Error bounds on the dipole moment μ_z of H₂CPH₂⁺

H₂CPH₂⁺ has the twofold axis z pointing from C to P, and its two ends twisted by τ from the planar (yz) form. It has C–H = 1.10 Å, C–P = 1.64 Å, P–H′ = 1.40 Å, ∠HCP = 121°, ∠H′PC = 121° and τ = 0°. Ĥ is the Coulomb Hamiltonian of 10 electrons (14 more are frozen) in 9 orbitals: 6a₁² 2b₂² 7a₁² 3b₂² 2b₁² of Hartree–Fock (RHF) in cc-pVDZ, and the span of their 4 most occupied MP2 natural virtuals. Its rounded integrals define a finite-basis problem, not the continuum one. Energies are in mEh, with totals counted from E(RHF) = −380.612 Eh. The Fock levels are 6a₁ −1047 (38% on P), 2b₂ −878 (35% on C), 7a₁ −827 (43% on C), 3b₂ −797 (38% on H′), 2b₁ −625 (60% on P), 3b₁ −112 (60% on C), 8a₁ 74 (50% on H′), 4b₂ 131 and 9a₁ 228 (54% on P). Percentages are uncertified weights of orbitals on sets of like atoms and, below, of vectors in excitations i → a of the RHF determinant (only the largest are listed).

ψ is the lowest of 1408 ¹A₁ states (in C₂v), and A is the dipole moment μ_z, Σqz over all charges q, about the centre of nuclear charge (in D). Operators are projected on these states. Enclose ⟨A⟩ in ψ from the means E, a and standard deviations σ, Δ of Ĥ, A in trial states φ: configuration interaction with at most a given number of unpaired electrons, the seniority. A sharp floor under the second level may be used. Bounds are rounded outwards. Widths are taken from the printed bounds; other table entries, intermediate steps and diagnostics use unrounded values.

As an exception, ratios quoted in the text come from the printed numbers. Bounds on sin θ are rounded up, and the worst-case cos θ down.

The one-electron matrix of A has the rounded eigenvalues −5.28, −4.85, −4.66, −2.6, 0.95, 1.18, 4.93, 6.33, 7.13, and the frozen electrons add −8.85. Filling the unrounded ones from either end with 5 pairs gives A₋ = −41.8 ≤ A ≤ A₊ = 32.2. Shell by shell, RHF gives −8.854 (frozen electrons) + 2×0.063 (6a₁) + 2×2.197 (2b₂) + 2×1.897 (7a₁) − 2×0.359 (3b₂) + 2×0.885 (2b₁) ≈ 0.51. The determinant's Δ² = 2×3.76² (2b₁ → 3b₁) + 2×2.82² (3b₂ → 4b₂) + 2×2.13² (7a₁ → 9a₁) + 2×1.42² (7a₁ → 8a₁) + 2×0.668² (6a₁ → 9a₁) + … ≈ 7.65², and its σ² = 285² is 21% 7a₁ 2b₁ → 3b₁ 9a₁, 16% 2b₁² → 3b₁² and 6.2% 7a₁² → 9a₁². The second ¹A₁ level (85% 2b₁ → 3b₁), rounded down, is β = 251. A verified Cholesky factorization of Ĥ − β plus a rank-one term proves that only ψ lies below it (this step needs the whole matrix, and is not timed below).

Write ψ = φ cos θ + χ sin θ, with χ ⊥ φ. Any admixture of levels above β adds to the spread of φ's energy, so (Temple, Eckart) tan θ ≤ σ/(β − E), which for seniority 0 is 195.0/(251 + 39.2): at worst, sin θ = 0.5578 and cos θ = 0.8299. If B ⪰ 0 has mean b in φ, Cauchy–Schwarz gives ⟨B⟩ ≥ ⟨ψ|B|φ⟩²/b ≥ (b cos θ − Δ sin θ)²/b for a positive bracket (Weinhold). Here a = 0.52 and Δ = 6.816. For B = A + 41.8 the bracket is 42.32×0.8299 − 6.816×0.5578 = 31.32, so ⟨A⟩ ≥ −41.8 + 31.32²/42.32 ≈ −18.7. For B = 32.2 − A the bracket is 31.68×0.8299 − 6.816×0.5578 = 22.49, so ⟨A⟩ ≤ 32.2 − 22.49²/31.68 ≈ 16.3.

The same steps for each trial state, with the milliseconds taken to find it, give:
φ | dimension | ms | E | σ | a | Δ | sin θ ≤ | lower | upper
RHF | 1 | <0.1 | 0.0 | 285 | 0.51 | 7.65 | 0.751 | −30.2 | 24.9
seniority 0 | 126 | 0.6 | −39.2 | 195 | 0.52 | 6.82 | 0.558 | −18.7 | 16.3
seniority 2 | 476 | 8 | −44.7 | 174 | 0.70 | 6.77 | 0.507 | −15.9 | 14.4
seniority 4 | 1036 | 94 | −68.5 | 28.9 | 0.71 | 6.31 | 0.0902 | −0.8 | 2.1
seniority 6 | 1366 | 210 | −68.8 | 9.22 | 0.71 | 6.29 | 0.0289 | 0.31 | 1.11

Every interval contains the RHF value, 0.513, so the direction of the correlation shift is not decided. ⟨A⟩ is positive, as seniority 6 is the first to prove. The width at seniority 6 is 4.0 times 0.202, the distance from RHF's 0.513 to the uncertified true 0.715.

Diagonalization (uncertified) gives E₀ = −68.84 and ⟨A⟩ = 0.715, and locates the slack. For some of the trial states, the table compares the bound on sin θ that an exact E₀ would allow with the true value, and then shows what the error χ is made of and how much it changes ⟨A⟩:
φ | E − E₀ | Eckart's √((E − E₀)/(β − E₀)) | true sin θ | χ | cosine of χ and (A − a)φ | linear term, sin 2θ ⟨χ, Aφ⟩ | ⟨A⟩ − a
seniority 0 | 30 | 0.31 | 0.16 | 89% doubles | 0.11 | 0.24 | 0.19
seniority 2 | 24 | 0.28 | 0.15 | 95% doubles | 0.012 | 0.024 | 0.012
seniority 4 | 0.37 | 0.034 | 0.013 | 62% triples | 0.058 | 0.0097 | 0.0093
seniority 6 | 0.033 | 0.011 | 0.0036 | 97% quadruples | 0.015 | 0.00068 | 0.00065

At seniority 2, the bound on sin θ is 3.4 times the truth: it allows for an error only 320 above E₀, while the root-mean-square excitation is 1210. For seniority 2, (A − a)φ is 95% singles and χ mainly doubles, and taking the two as parallel overstates the linear term 83-fold.

With seniority 6's sin θ ≤ 0.0289, other observables are bounded too:
observable | range | RHF | a | Δ | lower | upper
spatial extent, Σr² over the 10 active electrons, about the centre of nuclear charge (in a₀²) | [61.7, 101.2] | 89.14 | 88.89 | 5.88 | 88.52 | 89.24
number of promoted electrons, the total occupation of the orbitals that RHF leaves empty | [0, 8] | 0 | 0.137 | 0.513 | 0.108 | 0.173

Varying C–P, with new orbitals, seniority 6 gives:
C–P | β − E | σ | sin θ ≤ | range | a | Δ | lower | upper
1.64 Å | 320 | 9.22 | 0.0289 | [−41.8, 32.2] | 0.71 | 6.29 | 0.31 | 1.11
1.90 Å | 235 | 11.6 | 0.0492 | [−45.6, 33.2] | 0.3 | 6.43 | −0.5 | 1.1
2.20 Å | 165 | 14.3 | 0.0861 | [−48.6, 36.8] | −0.3 | 6.74 | −1.8 | 1.2
2.60 Å | 163 | 13.4 | 0.0819 | [−56, 36.6] | −3.2 | 7.05 | −4.7 | −1.7

So ⟨A⟩ has opposite signs at 1.64 Å and 2.60 Å.